Ground-state bootstrap of a soft mode with two components

On the whole of ℝ², with ħ = 1, H = ½(p_x² + p_y²) + V and
  V = −0.25(x² + y²) + (x² + y²)² − 3x²y² + 0.5(x + y).
Bound the ground energy E₀ on both sides.

Bounds, including derived ones, are rounded outwards (lower ones down, upper ones up). Widths, growth factors and percentages come from the printed numbers, and keep two significant digits.

Expanded, V = x⁴ − x²y² + y⁴ − 0.25x² − 0.25y² + 0.5x + 0.5y. The ground state is invariant under (x, y) → (y, x). The partial derivatives of V are
  V_x = 4x³ − 2xy² − 0.5x + 0.5
  V_y = −2x²y + 4y³ − 0.5y + 0.5
Stationarity, ⟨[H, O]⟩ = 0, gives
  O = xp_x: ⟨p_x²⟩ = 4⟨x⁴⟩ − 2⟨x²y²⟩ − 0.5⟨x²⟩ + 0.5⟨x⟩
  O = p_x: 4⟨x³⟩ − 2⟨xy²⟩ − 0.5⟨x⟩ + 0.5 = 0
So E₀ = ⟨ε⟩, with ε = 3x⁴ − 3x²y² + 3y⁴ − 0.5x² − 0.5y² + 0.75x + 0.75y.

Every state has ⟨O†O⟩ ≥ 0, and the ground state also has ⟨O†[H, O]⟩ ≥ 0, as O cannot lower its energy. For O = ∂_x + W, with a polynomial W, these are ⟨P⟩ ≥ 0 and ⟨N⟩ ≥ 0, where
  P = xV_x + W² − W_x, N = ½V_xx − 2WV_x + 0.5|∇W|², and likewise in the other variables.

From below:
  O = ∂_x + 0.2 + 0.8x − 0.4x² + 0.2y²: P₁ = 4.16x⁴ − 2.16x²y² + 0.04y⁴ − 0.64x³ + 0.32xy² − 0.02x² + 0.08y² + 1.62x − 0.76
  O = ∂_y + 0.2 + 0.8y + 0.2x² − 0.4y²: P₂ = 0.04x⁴ − 2.16x²y² + 4.16y⁴ + 0.32x²y − 0.64y³ + 0.08x² − 0.02y² + 1.62y − 0.76
  ε − 0.5P₁ − 0.5P₂ = 0.9x⁴ − 0.84x²y² + 0.9y⁴ + 0.32x³ − 0.16x²y − 0.16xy² + 0.32y³ − 0.53x² − 0.53y² − 0.06x − 0.06y + 0.76
This equals 0.37 + vᵀGv, where the positive pivots of G's Gaussian elimination show that it is a sum of squares:
  v = (y², x², y, x, 1), G = [0.9, −0.42, 0.16, −0.08, −0.29; −0.42, 0.9, −0.08, 0.16, −0.29; 0.16, −0.08, 0.05, 0, −0.03; −0.08, 0.16, 0, 0.05, −0.03; −0.29, −0.29, −0.03, −0.03, 0.39], pivots ≈ 0.90, 0.70, 0.022, 0.011, 0.021
Hence E₀ ≥ 0.37.

From above:
  O = ∂_x + 2.8x − 0.1y: N₃ = −22.4x⁴ + 0.8x³y + 11.2x²y² − 0.4xy³ + 8.8x² − 0.1xy − y² − 2.8x + 0.1y + 3.675
  O = ∂_y − 0.1x + 2.8y: N₄ = −0.4x³y + 11.2x²y² + 0.8xy³ − 22.4y⁴ − x² − 0.1xy + 8.8y² + 0.1x − 2.8y + 3.675
  −ε − 0.2N₃ − 0.2N₄ + 0.2V_x + 0.2V_y = 1.48x⁴ − 0.08x³y − 1.48x²y² − 0.08xy³ + 1.48y⁴ + 0.8x³ − 0.4x²y − 0.4xy² + 0.8y³ − 1.06x² + 0.04xy − 1.06y² − 0.31x − 0.31y − 1.27
This equals −2.3 + vᵀGv:
  v = (y², xy, x², y, x, 1), G = [1.48, −0.04, −0.75, 0.4, −0.2, −0.59; −0.04, 0.02, −0.04, 0, −0.002, 0.069; −0.75, −0.04, 1.48, −0.198, 0.4, −0.59; 0.4, 0, −0.198, 0.12, −0.049, −0.155; −0.2, −0.002, 0.4, −0.049, 0.12, −0.155; −0.59, 0.069, −0.59, −0.155, −0.155, 1.03], pivots ≈ 1.5, 0.019, 0.91, 0.0040, 0.0051, 0.058
Hence E₀ ≤ 2.3.

Give weight 1 to x and y and weight 2 to each momentum. Both conditions, for all O up to a total weight, and stationarity, for products of two such O, form a semidefinite program in the moments. Its least and greatest ⟨H⟩ bound E₀, and its duals are checked exactly. The width between the bounds is relative to the zero-point energy, E₀ − min V ≈ 1.68.

constraints | free moments | lower | upper | width | seconds
⟨V⟩ with position moments only | 8 | −0.7152 | none | — | 0.02
weight 2, without ⟨O†[H, O]⟩ ≥ 0 | 7 | 0.43 | none | — | 0.02
weight 2 (8 operators) | 10 | 0.43 | 2.06 | 0.97 | 0.04
weight 3 (16 operators) | 20 | 0.950 | 1.058 | 0.064 | 0.07
weight 4 (30 operators) | 30 | 0.96418 | 0.9677 | 0.0021 | 0.2
weight 5 (50 operators) | 48 | 0.9643623 | 0.964377 | 8.8×10⁻⁶ | 0.7
weight 6 (80 operators) | 65 | 0.96436377 | 0.96436388 | 6.5×10⁻⁸ | 2

Trial states give E₀ ≤ 0.9720 (Hartree product) and E₀ ≤ 0.96436379 (44 oscillator states a variable). The bootstrap's upper bound passes the first at weight 4.

With constraints left out at weight 4, each bound's distance from the opposite end of the best interval, [0.96436377, 0.96436379], grows by the factor in brackets:

restriction | lower | upper
momenta appear in no product | 0.939 (×140) | 2.05 (×330)
no product of two momenta | 0.96348 (×4.8) | 0.9695 (×1.5)
no O above weight 2 mixes variables | 0.9576 (×37) | 0.996 (×9.5)
⟨O†O⟩ only without momenta | 0.55 (×2300) | 1.24 (×83)
⟨O†O⟩ only to weight 3 | 0.9569 (×41) | 1.011 (×14)

The same constraints bound other means. The further columns are uncertified.

mean of | certified at weight 4 | a loose optimum at weight 2, without ⟨O†[H, O]⟩ ≥ 0 | Hartree product state
x | [−0.2336, −0.2305] | −0.095 | −0.23
x² | [0.3771, 0.3799] | 0.59 | 0.37
xy | [0.0615, 0.0634] | 0.023 | 0.051
x⁴ | [0.3613, 0.3632] | 0.37 | 0.35
p_x² | [0.8214, 0.8246] | 0.43 | 0.82

The covariance of x and y is in [0.0069, 0.0103], so they are correlated. O = x − y + 0.09x² − 0.09y² − 0.08x³ − 0.07x²y + 0.07xy² + 0.08y³ has zero mean, ⟨O[H, O]⟩ ≤ 0.8265 and ⟨O²⟩ ≥ 0.5354, so E₁ − E₀ ≤ 1.544 (diagonalization gives 1.459). A Gaussian with variances 0.3 and 0.3, centred at (−0.2, −0.2), gives E₀ ≤ 1.0350, above the best upper bound by 4.2% of the zero-point energy.